How low can the lattice energy of rigid-ion ScWP₃ be, over all crystal structures?

Ions are modelled as classical hard spheres with central point charges: Sc³⁺ of radius 0.75 Å, W⁶⁺ of radius 0.6 Å and P³⁻ of radius 2.1 Å. Two ions that don't overlap have the energy Z_i Z_j/r, with r in Å, so the unit is e²/(4πε₀ Å), about 14.4 eV. The radii only define a model, which needn't reproduce a real compound. Bound E₀, the infimum of the Ewald energy per formula unit over all periodic arrangements with the composition ScWP₃, at any density and with any cell.

Bounds are rounded outwards (lower ones down, upper ones up), and the separate crystals' energies up. Gaps come from the printed bounds, as does the final percentage saved, which is rounded up.

Onsager spreads each charge over its ion's surface. By Newton's theorem no pair energy changes, and the total with the self-energies Z²/(2R) is a nonnegative field energy. So E₀ ≥ −(9/0.75 + 36/0.6 + 27/2.1)/2 ≈ −(12 + 60 + 12.8571)/2 ≥ −42.5. Shells of like sign may overlap, since that only lowers their repulsion. So the cations' shells can grow by δ if the anions' shrink by δ. The best δ solves 9/(0.75 + δ)² + 36/(0.6 + δ)² = 27/(2.1 − δ)², and δ = 0.91 gives E₀ ≥ −(9/1.66 + 36/1.51 + 27/1.19)/2 ≈ −(5.4217 + 23.8411 + 22.6891)/2 ≥ −25.98.

The contact distances are Sc–Sc 1.5, Sc–W 1.35, Sc–P 2.85, W–W 1.2, W–P 2.7, P–P 4.2, and the radius ratios are 0.36 and 0.29. Each structure type (or its antitype) below has its free parameters tuned within a range and is shrunk until ions touch. Only the nearest shells are listed.
type | P around Sc | P around W | touching, to 0.5% | volume (Å³) | E, at most
ilmenite (c/a = 2.82) | 3 at 2.87, 3 at 3.17 | 3 at 2.70, 3 at 3.35 | W–P, P–P | 162 | −19.75
tilted perovskite (c/a = 2.68) | 3 at 2.86, 6 at 4.20 | 6 at 2.97, 6 at 5.55 | Sc–P, P–P | 175 | −19.60
cubic perovskite | 12 at 4.20, 24 at 7.27 | 6 at 2.97, 24 at 6.64 | P–P | 210 | −18.75
BaNiO₃ (c/a = 0.8) | 12 at 4.29–4.32, 15 at 7.39–7.41 | 6 at 2.97, 6 at 5.69 | P–P | 222 | −17.39
The first is R-3 (hexagonal axes) with a = 7.357 and c/a = 2.82, W at (0, 0, 0.361), Sc at (0, 0, 0.152), P at (0.328, −0.004, 0.25). Separate crystals, ScP (rock salt type, −5.2959) + WP₂ (ideal cristobalite type, −14.8445), give −20.14, which is lower.
The ilmenite type lies 6.23 above the better smearing bound. No shells overlap in it, so all of that is field energy.

More generally, replace each pair energy by a smooth h_ij(r) that is no larger beyond contact. If the matrix of Fourier transforms ĥ_ij(k) is positive semidefinite, the sum of h over all pairs and self-pairs is a sum of squares over k, so E₀ ≥ −[h_ScSc(0) + h_WW(0) + 3h_PP(0)]/2. A semidefinite program takes h_ij as a Gaussian-smoothed pair energy plus a polynomial in r² times a Gaussian, and interval arithmetic verifies it. Its dual is the relaxed optimum, a set of neighbour shells (uncertified, and counted only above 0.02 neighbours) that no crystal need have. Gaps are relative to the best lattice energy found.
method | P touching Sc | P touching W | h_ScSc(0), h_WW(0), h_PP(0) | lower bound | gap | seconds (per Gaussian width)
ionic radii | – | – | 12.000, 60.000, 4.286 | −42.5 | 111% | –
shifted radii | – | – | 5.422, 23.841, 7.563 | −25.98 | 29% | –
degree 3 | 3.14 | 6.98 | 3.946, 16.923, 7.680 | −21.96 | 9.0% | 1.2
degree 7 | 3.06 | 6.2 | 3.997, 17.106, 7.201 | −21.36 | 6.1% | 1.6
degree 15 | 3.02 | 6.11 | 3.981, 17.040, 7.193 | −21.30 | 5.8% | 3.7
Degree 23 gave no better verified bound. So −21.30 ≤ E₀ ≤ −20.14.

nearest shells | relaxed optimum | ilmenite type
Sc around Sc | 3.3 at 5.09, 3.45 at 6.20 | 3 at 4.29, 1 at 6.31
W around Sc | 3.44 at 4.96, 2.91 at 8.16 | 1 at 4.34, 3 at 4.97
P around Sc | 3.02 at 2.85, 10.2 at 5.57 | 3 at 2.87, 3 at 3.17
W around W | 8.64 at 4.82, 3.83 at 5.84 | 3 at 4.40, 1 at 5.77
P around W | 6.11 at 2.70, 22.1 at 5.42 | 3 at 2.70, 3 at 3.35
P around P | 12.7 at 4.20, 11.6 at 6.39 | 12 or more at 4.20–4.31
Without the hard cores between like charges, the bound falls to −23.22, and the optimum has P–P pairs at 3.15.

So forming ScWP₃ from the separate crystals above can save at most 5.8% of their lattice energy.